Where Temple's bound loses for ¹Σ⁺, ³Σ⁺ and ³Π in BeHeH⁵⁺ (line, R = 0.6 bohr)

Two electrons move in the continuum around fixed nuclei: He, Be and H lie on a line in that order, with spacing R, where R = 0.6. In atomic units Ĥ = h₁ + h₂ + 1/r₁₂, with h = −∇²/2 − 2/r_He − 4/r_Be − 1/r_H. Energies omit the nuclear repulsion, 4/0.6 + 8/0.6 + 2/1.2 ≈ 21.667. The point group is C∞v, of whose rotations about the z axis only multiples of 45° are used to sort the states. In each of the sectors ¹Σ⁺ (totally symmetric), ³Σ⁺ and ³Π (transforming like x), the levels are E₀ ≤ E₁ ≤ …, with each multiplet counted once. How is a trial function's residual spread over kinetic energy, and what does weighting it gain?

Bounds are rounded outwards (lower ones and ρ down, upper ones up), and gaps and percentages come from the printed numbers. Gaps, w and w·m are rounded up, and shares of ‖r‖² down.

Certified lower bounds on the levels of h include −13.016 (1σ), −6.704 (2σ), −4.990 (1π), −4.694 (3σ), −3.051 (4σ), −2.750 (2π) and −2.390 (3π). Their sums bound the levels of Ĥ, as the repulsion is positive. Bazley's projection, 1/r₁₂ ≥ (Q r₁₂ Q)⁻¹ with Q spanned by the pairs of 44 orbitals, restores part of it:

sector | some low configurations without repulsion | Bazley's E₀ ≥ | Bazley's E₁ ≥
¹Σ⁺ | (1σ)² −26.032, 1σ 2σ −19.720, 1σ 3σ −17.710 | −23.763 | −18.144
³Σ⁺ | 1σ 2σ −19.720, 1σ 3σ −17.710, 1σ 4σ −16.067 | −18.486 | −16.755
³Π | 1σ 1π −18.006, 1σ 2π −15.766, 1σ 3π −15.406 | −16.896 | −15.065

For a normalized ψ of K symmetrized correlated Gaussians, λ = ⟨Ĥ⟩ is an upper bound and r = (Ĥ − λ)ψ is the residual. If λ < ρ ≤ E₁, then (Ĥ − E₀)(Ĥ − ρ) ≥ 0, which gives Temple's E₀ ≥ λ − ‖r‖²/(ρ − λ). Even with half its kinetic energy, h is certified to stay above −22. So with T the electrons' kinetic energy and any s > 0, Ĥ + c ≥ (T + s)/2 for c = 44 + s/2. Dividing the product by Ĥ + c discounts the residual's short wavelengths, and gives the weighted bound E₀ ≥ λ − μ(ρ + c)/(ρ − λ) for a certified μ ≥ 2⟨r|(T + s)⁻¹|r⟩. Both norms are rounded up far enough to cover the rounding of λ.

Both norms come from m(t) = ⟨r|exp(−tT)|r⟩, in which kinetic energies above about 1/t are damped: ‖r‖² = m(0), and μ must be at least 2∫exp(−st)m(t)dt over t > 0. That integrand is convex, so trapezoids overestimate it, and any μ ≥ Σ w·m will do. The weight w is exp(−st) times the lengths of the intervals beside t, with 2/s for the unbounded one. Each sector's first table has m for several bases, and that sum for the largest, all rounded up. Its second compares some smaller bases' gaps with their error, estimated by the height δ of their λ above the best one.

¹Σ⁺ has ρ = −18.144, s = 10 and c = 49:

t | m, K = 16 | m, K = 64 | m, K = 256 | w | w·m
0 | 28.5 | 5.46 | 1.06 | 2.00×10⁻⁷ | 2.12×10⁻⁷
2×10⁻⁷ | not computed | not computed | 0.0707 | 1.00×10⁻⁶ | 7.07×10⁻⁸
1×10⁻⁶ | not computed | not computed | 0.0174 | 4.80×10⁻⁶ | 8.36×10⁻⁸
5×10⁻⁶ | not computed | 0.718 | 0.00589 | 1.90×10⁻⁵ | 1.12×10⁻⁷
2×10⁻⁵ | not computed | 0.339 | 0.00257 | 9.50×10⁻⁵ | 2.45×10⁻⁷
0.0001 | 4.79 | 0.113 | 0.000977 | 0.000480 | 4.69×10⁻⁷
0.0005 | 2.03 | 0.0348 | 0.000313 | 0.00190 | 5.95×10⁻⁷
0.002 | 0.744 | 0.0116 | 0.000108 | 0.00932 | 1.01×10⁻⁶
0.01 | 0.155 | 0.00247 | 2.13×10⁻⁵ | 0.0435 | 9.27×10⁻⁷
0.05 | 0.0192 | 0.000224 | 1.71×10⁻⁶ | 0.116 | 1.99×10⁻⁷
0.2 | 0.00195 | 2.16×10⁻⁵ | 1.48×10⁻⁷ | 0.0474 | 7.02×10⁻⁹

The sum is at most 3.94×10⁻⁶. With μ = 3.94×10⁻⁶ and λ = −23.6143525 the gap is 3.94×10⁻⁶·30.856/5.4703525 ≤ 0.0000223, against Temple's 1.06/5.4703525 ≤ 0.194. So E₀ ∈ [−23.6143748, −23.6143525].

K | λ | δ | ‖r‖² | μ | Temple gap/δ | weighted gap/δ
4 | −23.442 | 0.172 | 85.8 | 0.337 | 94 | 11
8 | −23.566 | 0.0484 | 60.7 | 0.112 | 231 | 13
16 | −23.604 | 0.0104 | 28.5 | 0.0251 | 502 | 14
32 | −23.6127 | 0.00165 | 15.2 | 0.00414 | 1685 | 14
64 | −23.61419 | 0.000163 | 5.46 | 0.000436 | 6124 | 15

³Σ⁺ has ρ = −16.755, s = 10 and c = 49:

t | m, K = 16 | m, K = 64 | m, K = 256 | w | w·m
0 | 32.8 | 6.09 | 1.10 | 1.00×10⁻⁶ | 1.10×10⁻⁶
1×10⁻⁶ | not computed | not computed | 0.0751 | 5.00×10⁻⁶ | 3.76×10⁻⁷
5×10⁻⁶ | not computed | not computed | 0.0237 | 1.90×10⁻⁵ | 4.51×10⁻⁷
2×10⁻⁵ | not computed | 0.889 | 0.00957 | 9.50×10⁻⁵ | 9.10×10⁻⁷
0.0001 | 12.4 | 0.295 | 0.00333 | 0.000480 | 1.60×10⁻⁶
0.0005 | 4.86 | 0.0930 | 0.00117 | 0.00190 | 2.23×10⁻⁶
0.002 | 1.69 | 0.0320 | 0.000438 | 0.00932 | 4.09×10⁻⁶
0.01 | 0.430 | 0.00689 | 8.64×10⁻⁵ | 0.0435 | 3.76×10⁻⁶
0.05 | 0.0571 | 0.000781 | 7.94×10⁻⁶ | 0.116 | 9.22×10⁻⁷
0.2 | 0.00772 | 9.33×10⁻⁵ | 4.90×10⁻⁷ | 0.0474 | 2.33×10⁻⁸

The sum is at most 1.55×10⁻⁵. With μ = 1.55×10⁻⁵ and λ = −18.470716 the gap is 1.55×10⁻⁵·32.245/1.715716 ≤ 0.000292, against Temple's 1.10/1.715716 ≤ 0.642. So E₀ ∈ [−18.471008, −18.470716].

K | λ | δ | ‖r‖² | μ | Temple gap/δ | weighted gap/δ
2 | −17.478 | 0.993 | 92.9 | 1.16 | 129 | 52
4 | −17.985 | 0.486 | 82.3 | 0.746 | 138 | 40
8 | −18.330 | 0.141 | 56.9 | 0.253 | 256 | 37
16 | −18.442 | 0.0287 | 32.8 | 0.0599 | 677 | 40

³Π has ρ = −15.065, s = 10 and c = 49 (its Gaussians also reach ³Φ, which Bazley's bound puts above −14.246):

t | m, K = 16 | m, K = 64 | m, K = 256 | w | w·m
0 | 18.8 | 3.87 | 1.40 | 1.00×10⁻⁶ | 1.40×10⁻⁶
1×10⁻⁶ | not computed | not computed | 0.0973 | 5.00×10⁻⁶ | 4.87×10⁻⁷
5×10⁻⁶ | not computed | 0.538 | 0.0253 | 1.90×10⁻⁵ | 4.81×10⁻⁷
2×10⁻⁵ | not computed | 0.211 | 0.0117 | 9.50×10⁻⁵ | 1.12×10⁻⁶
0.0001 | 3.63 | 0.0822 | 0.00503 | 0.000480 | 2.42×10⁻⁶
0.0005 | 1.38 | 0.0303 | 0.00212 | 0.00190 | 4.03×10⁻⁶
0.002 | 0.559 | 0.0123 | 0.000922 | 0.00932 | 8.60×10⁻⁶
0.01 | 0.150 | 0.00341 | 0.000285 | 0.0435 | 1.24×10⁻⁵
0.05 | 0.0224 | 0.000459 | 4.25×10⁻⁵ | 0.116 | 4.93×10⁻⁶
0.2 | 0.00304 | 5.61×10⁻⁵ | 3.91×10⁻⁶ | 0.0474 | 1.86×10⁻⁷

The sum is at most 3.61×10⁻⁵. With μ = 3.61×10⁻⁵ and λ = −16.881292 the gap is 3.61×10⁻⁵·33.935/1.816292 ≤ 0.000675, against Temple's 1.40/1.816292 ≤ 0.771. So E₀ ∈ [−16.881967, −16.881292].

K | λ | δ | ‖r‖² | μ | Temple gap/δ | weighted gap/δ
2 | −16.460 | 0.421 | 73.4 | 0.640 | 125 | 37
4 | −16.707 | 0.174 | 51.0 | 0.268 | 179 | 32
8 | −16.838 | 0.0433 | 32.2 | 0.0725 | 419 | 32
16 | −16.871 | 0.0103 | 18.8 | 0.0207 | 1011 | 38
32 | −16.8798 | 0.00149 | 8.38 | 0.00307 | 3099 | 39

At most 2.72 m(t) of ‖r‖² can lie at kinetic energies T < 1/t, so the rest lies higher. That share is shown for the largest basis, using a lower bound on its ‖r‖². The table also gives the factors by which the error and the two norms fall as K grows, and the enclosure's width relative to the ionization energy (the ion's ground energy, from a separate trial function, less this level's upper bound: −13.014 + 23.614 = 10.600 for ¹Σ⁺, −13.014 + 18.470 = 5.456 for ³Σ⁺, −13.014 + 16.881 = 3.867 for ³Π).

sector | share of ‖r‖² | K | δ falls by | μ by | ‖r‖² by | width | seconds for the largest basis
¹Σ⁺ | 1 − 2.72·0.0707/1.05 ≥ 81% at T > 5000000 | 16 → 64 | 64 | 58 | 5.2 | 0.00021% | 40
³Σ⁺ | 1 − 2.72·0.0751/1.09 ≥ 81% at T > 1000000 | 4 → 16 | 17 | 12 | 2.5 | 0.0054% | 38
³Π | 1 − 2.72·0.0973/1.38 ≥ 80% at T > 1000000 | 8 → 32 | 29 | 24 | 3.8 | 0.017% | 59